Barta's bound for the Heisenberg model on a pair of 6-rings joined by one bond

For 12 spins 1/2, H = Σ Sᵢ·Sⱼ over 13 bonds: 1–2, 1–6, 1–7, 2–3, 3–4, 4–5, 5–6, 7–8, 7–12, 8–9, 9–10, 10–11, 11–12. Bound the lowest energy E with total Sᶻ = 0, and the step from E to the lowest energy with Sᶻ = 1.

Bounds are rounded outwards (lower ones down, upper ones up) unless marked “about”. Errors and the step's range come from the printed bounds.

Rotating the sublattice {1,3,5,8,10,12} by π about z (Marshall) makes every exchange element −1/2, so E ≥ min Hψ/ψ for any ψ > 0 on the 924 configurations with 6 spins down. By Lieb–Mattis the ground state has spin (6 − 6)/2 = 0, so E is its energy. If a counts antiparallel bonds, ψ = 1 has Hψ/ψ = 3.25 − a. As a is at most 13 and averages 13×2×6×6/(12×11) = 78/11, −9.75 ≤ E ≤ −3.840.

Take ψ = tᵃ with t = 1.4. Exchanging an antiparallel bond's spins adds −½t^(the change in a) to the diagonal energy. The worst configuration at each a:
a | configurations | down spins of the worst | Hψ/ψ
13 | 2 | {2,4,6,7,9,11} | −3.25 − ½(8t⁻² + 4t⁻³ + t⁻⁴) ≥ −6.150
12 | 2 | {1,3,5,7,9,11} | −2.75 − ½(4t⁻¹ + 8t⁻²) ≥ −6.220
11 | 24 | {2,4,6,7,8,11} | −2.25 − ½(t² + 1 + t⁻¹ + 6t⁻² + 2t⁻³) ≥ −5.983
10 | 24 | {1,3,5,7,8,10} | −1.75 − ½(t³ + 2 + 2t⁻¹ + 5t⁻²) ≥ −6.112
9 | 174 | {1,2,4,6,9,11} | −1.25 − ½(t⁴ + 4 + 4t⁻²) ≥ −6.192
8 | 156 | {1,2,4,7,8,10} | −0.75 − ½(2t³ + 4 + 2t⁻²) ≥ −6.005
7 | 192 | {1,2,4,6,9,10} | −0.25 − ½(t⁴ + 2t² + 2 + 2t⁻²) ≥ −5.642
6 | 168 | {1,2,4,7,8,9} | 0.25 − ½(2t³ + t² + 2 + t⁻²) ≥ −4.730
5 | 110 | {1,2,3,6,9,10} | 0.75 − ½(t⁴ + 4t²) ≥ −5.091
4 | 70 | {1,2,3,4,7,8} | 1.25 − ½(2t³ + 2t²) ≥ −3.454
1 | 2 | {1…6} | 2.75 − ½(t⁴) ≥ 0.829
So E ≥ −6.220. Raising t worsens the row a = 9, and lowering it a = 12. Numerically, those values of a hold 20% and 6.5% of the true state's weight.

For comparison, H is the sum of the stars of 2 and 3 bonds around {1,3,5,8,10,12}, with the minima −(2 + 2)/4 and −(3 + 2)/4, so E ≥ −5×1 − 1.25 = −6.25.

The eigenvector certifies −5.70869 ≤ E ≤ −5.70868. Barta's and Rayleigh's bounds, each optimized, with parameters counted after symmetry and errors relative to that upper end:
  tᵃ (1 parameter): −6.206 (8.7%) and −5.461 (4.3%)
  a factor per bond (4 parameters): −5.982 (4.8%) and −5.499 (3.7%)
  + pairs at distance 2 (9 parameters): −5.905 (3.4%) and −5.600 (1.9%)
  + all pairs (15 parameters): −5.804 (1.7%) and −5.7060 (0.047%)
Rayleigh's best t is about 1.645, and at its unrounded value Barta's bound is about −8.3.

With 5 spins down, such functions give [−5.351, −5.1751]. So by them alone the singlet–triplet gap lies between −5.351 + 5.706 = 0.355 and −5.1751 + 5.804 = 0.6289. That sector's eigenvector certifies [−5.18397, −5.18396], and the two eigenvectors narrow the difference to [0.52471, 0.52473].